Cutting a Möbius ladder with 6 rungs into fragments: lower bounds in the attractive Hubbard model

The 12 sites have one orbital each, and the 18 bonds are 1–2–…–12, 1–7, 1–12, 2–8, 3–9, 4–10, 5–11 and 6–12. The Hamiltonian is H = −t Σ hᵢⱼ + U Σ nᵢ↑nᵢ↓, where hᵢⱼ = Σσ (c†ᵢσ cⱼσ + h.c.) hops along a bond. Here t = 1 and U = −6, so energies are in units of t.

We bound E₀, the lowest energy of this finite lattice model with 12 electrons, using interacting pieces of at most six sites.

Bounds are rounded outwards (lower ones down, upper ones up, after a tiny safety margin that can shift even round values). Gaps and percentages come from the printed numbers.

From above, the best determinant found gives −40.969 and a Lanczos vector of spin 0 over 853,776 determinants gives E₀ ≤ −42.440, with a hopping energy of −11.3. For a lower bound, put xᵢ = nᵢ − 1 and qᵢ = xᵢ²/2. Since Σxᵢ = 0, the on-site terms equal −6Σqᵢ, and any multiple μΣxᵢ can be subtracted. If H is cut into pieces, E₀ is at least the sum of their lowest eigenvalues, each taken over all electron numbers N and spins S (Anderson's bound).

Start with the bonds. Each term is shared equally among those of the 18 pieces that contain it. Here μ = 0. Like pieces share a row.

piece | how many | N, S | energy ≥
−h₁₂ − 2(q₁ + q₂) | 18 | 2, 0 | −3.2361

So E₀ ≥ −18×3.2361 = −58.2498.

The next table tunes the shares, then adds a free-electron piece that spans the whole graph (its minimum is −Σ|one-electron levels|), and then lets overlapping pieces trade terms Sᵢ·Sⱼ, xᵢxⱼ and longer hops that cancel in the sum. Each entry has its own tuned μ.

pieces | how many | sites in each | equal | tuned | free piece | trades | gap/hopping energy | seconds
bonds | 18 | 2 | −58.25 | −58.25 | −50.42 | −50.42 | 71% | 0.2
stars (a site and its neighbours) | 12 | 4 | −47.63 | −45.37 | −45.37 | −45.37 | 26% | 0.8
connected triples | 36 | 3 | −50.28 | −48.98 | −47.84 | −47.84 | 48% | 0.6
squares | 6 | 4 | −48.28 | −48.28 | −47.46 | −47.45 | 44% | 0.3
connected sets of four | 66 | 4 | −49.13 | −45.37 | −45.37 | −44.95 | 22% | 1.9
fused squares (joined in pairs where they share a bond) | 6 | 6 | −45.07 | −44.05 | −44.05 | −43.89 | 13% | 4.2
bonds with all their neighbours | 18 | 6 | −45.64 | −44.04 | −44.04 | −43.68 | 11% | 13

For the bonds with all their neighbours, the three steps remove 50%, 0% and 11% of the equal shares' gap.

Here is a whole certificate on the fused squares, with the shares from the column “trades” rounded. Here μ = 0.08. Copies are images under the symmetries of H. A piece's slack is its mean in the symmetry-averaged trial state less its bound.

piece | copies | N, S | energy ≥ | slack
−0.48(h₁₂ + h₂₃ + h₇₈ + h₈₉) − 0.04(h₁₃ + h₇₉) − 0.14(h₁₇ + h₃₉) + 0.02(h₁₈ + h₂₇ + h₂₉ + h₃₈) − 0.05(h₁₉ + h₃₇) − 0.72h₂₈ − 0.45(q₁ + q₃ + q₇ + q₉) − 5.1(q₂ + q₈) − 0.03(x₁ + x₃ + x₇ + x₉) − 0.02(x₂ + x₈) − 0.03(x₁x₇ + x₃x₉) + 0.06x₂x₈ − 0.27(S₁·S₇ + S₃·S₉) + 0.54S₂·S₈ | 6 | 6, 0 | −7.196 | 0.188
−0.04(h₁₂ + h₁₆ + h₁₈ + h₁,₁₂ + h₂₃ + h₂₇ + h₂₉ + h₃₄ + h₃₈ + h₃,₁₀ + h₄₅ + h₄₉ + h₄,₁₁ + h₅₆ + h₅,₁₀ + h₅,₁₂ + h₆₇ + h₆,₁₁ + h₇₈ + h₇,₁₂ + h₈₉ + h₉,₁₀ + h₁₀,₁₁ + h₁₁,₁₂) + 0.04(h₁₃ + h₁,₁₁ + h₂₄ + h₂,₁₂ + h₃₅ + h₄₆ + h₅₇ + h₆₈ + h₇₉ + h₈,₁₀ + h₉,₁₁ + h₁₀,₁₂) + 0.05(h₁₅ + h₁₉ + h₂₆ + h₂,₁₀ + h₃₇ + h₃,₁₁ + h₄₈ + h₄,₁₂ + h₅₉ + h₆,₁₀ + h₇,₁₁ + h₈,₁₂) | 1 | free | −0.801 | 0.409

So E₀ ≥ −6×7.196 − 0.801 = −43.977. The slacks of all copies add up to 1.537, which is this certificate's gap, and 73% of that lies in the piece on {1, 2, 3, 7, 8, 9} and its images. The best entry in the table of all the cuts gives −43.68 ≤ E₀ ≤ −42.440.